The transverse-field Ising model on a ring of 12, at Γ = 1.5

With Pauli matrices on 12 sites, H = C − Γ Σ Xᵢ and C = Σ J ZᵢZⱼ over 12 bonds:
J = 2 on 5–6, 8–9
J = 1 on 1–2, 1–12, 2–3, 4–5, 9–10, 11–12
J = −1 on 3–4, 6–7, 7–8, 10–11
Bound the lowest energy E₀.

Bounds are rounded outwards (lower ones down, upper ones up), and the values g(b) are rounded down before they are summed. Errors come from the printed bounds.

C is least, −14, in 2 configurations, such as {1,3,4,6,7,8,10,11} down. So −14 − 12×1.5 = −32 ≤ E₀ ≤ −18, the energy with every X = 1. Give each site half of its bonds' energy, of size at most ½Σ|J|. Xᵢ anticommutes with that, so E₀ ≥ −8×√(1.5² + 1²) − 4×√(1.5² + 1.5²) ≥ −22.908.

No off-diagonal element is positive, so E₀ ≥ min Hψ/ψ over configurations, for any ψ > 0 (Barta). Take ψ = r^(C/2) with r = 0.738. If flipping site i raises C by 2bᵢ, then Hψ/ψ = Σ g(bᵢ) with g(b) = −b/2 − 1.5×0.738ᵇ, which is at least −2.103 at b = 3, −1.817 at 2, −1.607 at 1, −1.5 at 0, −1.533 at −1, −1.755 at −2, −2.232 at −3. The worst configuration at each value of C:
C | configurations | down spins of the worst | Hψ/ψ
−14 | 2 | {1,3,4,6,7,8,10,11} | 4g(3) + 8g(2) ≥ −22.948
−10 | 90 | {2,5,9} | 4g(3) + 5g(2) + 2g(0) + g(−2) ≥ −22.252
−8 | 40 | {1,3,4,6,7,10,11} | 2g(3) + 7g(2) + g(0) + g(−1) + g(−3) ≥ −22.19
−6 | 422 | {5,9} | 4g(3) + 3g(2) + 2g(0) + 3g(−2) ≥ −22.128
−4 | 480 | {1,3,4,6,7,11} | 2g(3) + 5g(2) + 2g(0) + g(−2) + 2g(−3) ≥ −22.51
−2 | 510 | {4,6,7,8,10} | 4g(3) + g(2) + 2g(0) + 5g(−2) ≥ −22.004
0 | 1008 | {2,5,8,9,10} | 2g(3) + 3g(2) + 2g(0) + 3g(−2) + 2g(−3) ≥ −22.386
2 | 510 | {1,3,4,5,6,8,9,10,11} | 5g(2) + 2g(0) + g(−2) + 4g(−3) ≥ −22.768
4 | 480 | {4,5,6,9} | 2g(3) + g(2) + 2g(0) + 5g(−2) + 2g(−3) ≥ −22.262
6 | 422 | {1,3,4,5,6,8,9,10} | 3g(2) + 2g(0) + 3g(−2) + 4g(−3) ≥ −22.644
8 | 40 | {4,5,6,8,10} | g(3) + g(1) + g(0) + 7g(−2) + 2g(−3) ≥ −21.959
10 | 90 | {1,4,5,6,8,9,10} | g(2) + 2g(0) + 5g(−2) + 4g(−3) ≥ −22.52
14 | 2 | {4,5,6,8,9,10} | 8g(−2) + 4g(−3) ≥ −22.968
So Barta's bound is E₀ ≥ −22.968.

The eigenvector certifies −21.05338 ≤ E₀ ≤ −21.05337. It has mean X ≈ 0.82, and weight ≈ 0.058 on the 2 minima of C. Optimized Barta and Rayleigh bounds, with sizes counted after symmetry, and errors from that upper end relative to the 3.05337 that it gains below −18:
  log ψ ∝ C (1 parameter): −22.950 (62%) and −20.925 (4.2%)
  a weight per bond (6 parameters): −22.842 (59%) and −20.931 (4.0%)
  + ZᵢZⱼ at distance 2 (13 parameters, 0.1 s): −21.693 (21%) and −21.029 (0.80%)
  + all ZᵢZⱼ (36 parameters, 0.2 s): −21.266 (7.0%) and −21.0510 (0.078%)
  + any function of each bᵢ (36 parameters): −21.266 (7.0%) and −21.0510 (0.078%)
Minimizing ⟨H⟩ subject only to ⟨O†O⟩ ≥ 0 needs no enumeration. It gives −21.311 (8.4%; 115 moments) with O spanned by 1 and single Paulis, −21.311 (8.4%; 204 moments) with bond ZZ too and −21.078 (0.81%; 1081 moments, 0.5 s) with all bond strings.

The two simple lower bounds at other fields, each retuned:
Γ | anticommutation ≥ | r | Barta ≥ | E₀ ≤
0.25 | −14.33 | 0.413 | −14.42 | −14.16
1 | −18.53 | 0.658 | −18.61 | −16.85
3 | −38.72 | 0.8502 | −38.73 | −37.50
10 | −120.85 | 0.9514 | −120.86 | −120.45